A one-dimensional complex A₂B with contact forces

The real line holds two bosons A of mass 3 and charge −1 and one particle B of mass 1 and charge 4. H = Σpᵢ²/2mᵢ + Σgᵢⱼδ(xᵢ − xⱼ) over three pairs (ħ = 1), with the charges' products g(AA) = 1 and g(AB) = −4. Is A₂B stable, and where is the bottom E of its spectrum?

Decimal bounds, including those on the margin of stability, are rounded outwards (lower ones down, upper ones up). Percentages come from the printed bounds.

A pair of reduced mass μ has the cusp exp(−κ|x|), with κ = −μg: κ(AA) = −1 × 3/2 = −3/2 and κ(AB) = 4 × 3/4 = 3. So AB is bound at −½ × 3 × 4 = −6.

Hall–Post: the internal kinetic energy is the sum of the pairs' relative ones with weights (mᵢ + mⱼ)/7, and each weight divides that pair's energy. Dropping the AA repulsion leaves E ≥ −2 × 6/(4/7) = −21.

Barta: E is at least the least Hψ/ψ of any positive ψ. The product ψ of the three cusps cancels every δ, and decays in each gap at the rate a = Σκ of the pairs spanning it. With vᵢ = −∂ᵢ ln ψ/mᵢ, the two orderings up to reflection have
ordering | a | v | Hψ/ψ = −Σ½mv² | probability
AAB | 3/2, 6 | −1/2, −3/2, 6 | −3/8 − 27/8 − 18 = −87/4 | 1/3
ABA | 3/2, 3/2 | −1/2, 0, 1/2 | −3/8 − 3/8 = −3/4 | 2/3
The least value, in AAB, proves E ≥ −87/4 = −21.7500. The probabilities go as 1/Πa, halved for ABA with no separate mirror image, and averaging gives E ≤ −31/4 = −7.7500.

The v need not be a gradient. Squaring ∂ᵢ + mᵢvᵢ proves E ≥ −max Σ½mv² whenever the separation speeds of two neighbours, before and after their exchange, add up to at least −2g: −2 for AA and 8 for AB. The optimum rounds to this, with v reversed and negated in mirror images.
ordering | v | Σ½mv²
AAB | −0.27, −1.27, 4.63 | 13.24715
ABA | −2.1, 0, 2.1 | 13.23
In AAB, for instance, AA has 2 × (−1) = −2 and AB has 5.9 + 2.1 = 8 with ABA. Hence E ≥ −13.24715.

For an upper bound, let the rate in a gap depend freely on the two groups that it separates: a = 3.4 for A–AB and 5.2 for B–A₂.
ordering | probability | v | Σ½mv² | contacts Σga
AAB | 0.5667 | −17/15, −0.6, 5.2 | 15.99 | 3.4 − 20.8 = −17.4
ABA | 0.4333 | −17/15, 0, 17/15 | 3.853 | −13.6 − 13.6 = −27.2
The unrounded entries give E ≤ −10.9177, and sums of 3, 8 and 24 such functions, with identical particles told apart and then symmetrized, give −11.3542, −11.4775 and −11.4908 (0.65 s).

Against E ≤ −11.4908, relative gaps are 83% for Hall–Post, 89% for Barta and 15% for the unrounded v, whose bound is −13.2426 (4 ms). Dropping the AA repulsion lowers that to −14.446. Uncertified, the optimum's multipliers (and the trial state) give probability 0.731 (0.613) to AAB and 0.269 (0.387) to ABA, while ⟨δ⟩ is 0.60 (1.68) for AA and 3.39 (3.08) for AB.

Thresholds are −6 for A + AB and 0 for B + A₂. So A₂B is stable, by at least 5.4908 and at most 7.2426, against A + AB.